A stack of six layers of electrons and holes

Fermions with the Coulomb interaction fill parallel planes, each with density 1/(πr_s²) and a neutralizing background in that plane, with no tunnelling. In Hartree units, we bound the ground-state energy per particle, ε, for d = 6, 10 and 20.

Layer | Height z | Charge | r_s | Flavours | Principal masses
1 | 0 | −1 | 15 | 2 | 1, 5
2 | d | −1 | 20 | 2 | 0.5, 1
3 | 2d | 1 | 8 | 4 | 1, 4
4 | 3d | 1 | 15 | 1 | 1, 5
5 | 4d | 1 | 8 | 2 | 1, 2
6 | 5d | −1 | 10 | 2 | 2

Bounds on ε are rounded outwards (lower ones down, upper ones up). Gaps and the trial's gain come from the printed numbers.

A layer with ν flavours has kinetic energy at least t = 1/(ν m r_s²), and its Fermi sea has the exchange energy −8/(3π√ν r_s), with m the masses' geometric mean and exchange reduced by the ellipse. From above, each layer is independently a sea, a polarized sea or a crystal (a polarized determinant of Gaussians on a triangular lattice). Let x be its share of the particles.

Layer | Share x | t | Exchange | Best state | Kinetic | Potential
1 | 64/758 | 0.000994 | −0.0385 | crystal | 0.00631 | −0.06753
2 | 36/758 | 0.00177 | −0.0298 | crystal | 0.00649 | −0.04871
3 | 225/758 | 0.00195 | −0.0515 | crystal | 0.01691 | −0.12178
4 | 64/758 | 0.00199 | −0.0544 | crystal | 0.00631 | −0.06753
5 | 225/758 | 0.00552 | −0.0745 | crystal | 0.02029 | −0.12178
6 | 144/758 | 0.00250 | −0.0600 | crystal | 0.01183 | −0.10130
So Σxt = 0.00303 and ε ≤ −0.0905.

From below (Onsager, Lieb–Narnhofer), smear each charge of layer i, and its background, over a ball of radius Rᵢ, and let zᵢⱼ be the layers' distances. By Newton's theorem that can only lower repulsion, and leaves attraction alone if Rᵢ + Rⱼ ≤ zᵢⱼ. The smeared energy is positive, once the self-energies 3x/(5R) are added. A sheet's potential is −2πn|z|, so unsmearing the backgrounds costs xᵢ⟨|zᵢⱼ + h − h′| − zᵢⱼ⟩/r_s,j² for each ordered pair of layers, h and h′ being heights in their balls. Within a layer that's 18xR/(35r_s²). For hollow shells 3/5 and 18/35 become 1/2 and 2/3.

d = 6 | 1 | 2 | 3 | 4 | 5 | 6
R | 7.93 | 1.93 | 4.07 | 8.3 | 3.26 | 2.74
R/r_s | 0.53 | 0.097 | 0.51 | 0.55 | 0.41 | 0.27
self-energy | 0.00639 | 0.01476 | 0.04376 | 0.00610 | 0.05463 | 0.04160
own background | 0.00153 | 0.00012 | 0.00971 | 0.00160 | 0.00778 | 0.00268
Opposite charges about touch for 1–3 (7.93 + 4.07 ≤ 12), 2–3 (1.93 + 4.07 ≤ 6) and 5–6 (3.26 + 2.74 ≤ 6). The overlap 3–4 (4.07 + 8.3 > 6) costs 0.00058, 4–5 (8.3 + 3.26 > 6) costs 0.00045 and 1–2 (7.93 + 1.93 > 6) costs 0.00004. So ε ≥ 0.00303 − 0.16724 − 0.02342 − 0.00107, which certifies −0.1887.

d = 10 | 1 | 2 | 3 | 4 | 5 | 6
R | 13.7 | 3.7 | 6.3 | 10.8 | 5.2 | 4.8
R/r_s | 0.91 | 0.19 | 0.79 | 0.72 | 0.65 | 0.48
self-energy | 0.00370 | 0.00770 | 0.02827 | 0.00469 | 0.03425 | 0.02375
own background | 0.00264 | 0.00023 | 0.01503 | 0.00208 | 0.01240 | 0.00469
Opposite charges about touch for 1–3 (13.7 + 6.3 ≤ 20), 2–3 (3.7 + 6.3 ≤ 10) and 5–6 (5.2 + 4.8 ≤ 10). The overlap 3–4 (6.3 + 10.8 > 10) costs 0.00028, 4–5 (10.8 + 5.2 > 10) costs 0.00018 and 1–2 (13.7 + 3.7 > 10) costs 0.00008. So ε ≥ 0.00303 − 0.10236 − 0.03707 − 0.00054, which certifies −0.1370.

d = 20 | 1 | 2 | 3 | 4 | 5 | 6
R | 16 | 11.6 | 8.4 | 15.7 | 8.6 | 10.8
R/r_s | 1.1 | 0.58 | 1.1 | 1.0 | 1.1 | 1.1
self-energy | 0.00317 | 0.00246 | 0.02120 | 0.00323 | 0.02071 | 0.01055
own background | 0.00309 | 0.00071 | 0.02004 | 0.00303 | 0.02051 | 0.01055
Opposite charges about touch for 2–3 (11.6 + 8.4 ≤ 20) and 5–6 (8.6 + 10.8 ≤ 20). The overlaps 1–2, 3–4 and 4–5 together cost 0.00002. So ε ≥ 0.00303 − 0.06132 − 0.05793 − 0.00002, which certifies −0.1163.

ε ≥ | d = 6 | d = 10 | d = 20
equal shells | −0.1878 (R = 3) | −0.1372 (R = 5) | −0.1237 (R = 7.9)
unequal shells | −0.1691 | −0.1314 | −0.1205
unequal balls | −0.1887 | −0.1370 | −0.1163
best gap/0.0935, the trial's gain over Σxt | 84% | 44% | 28%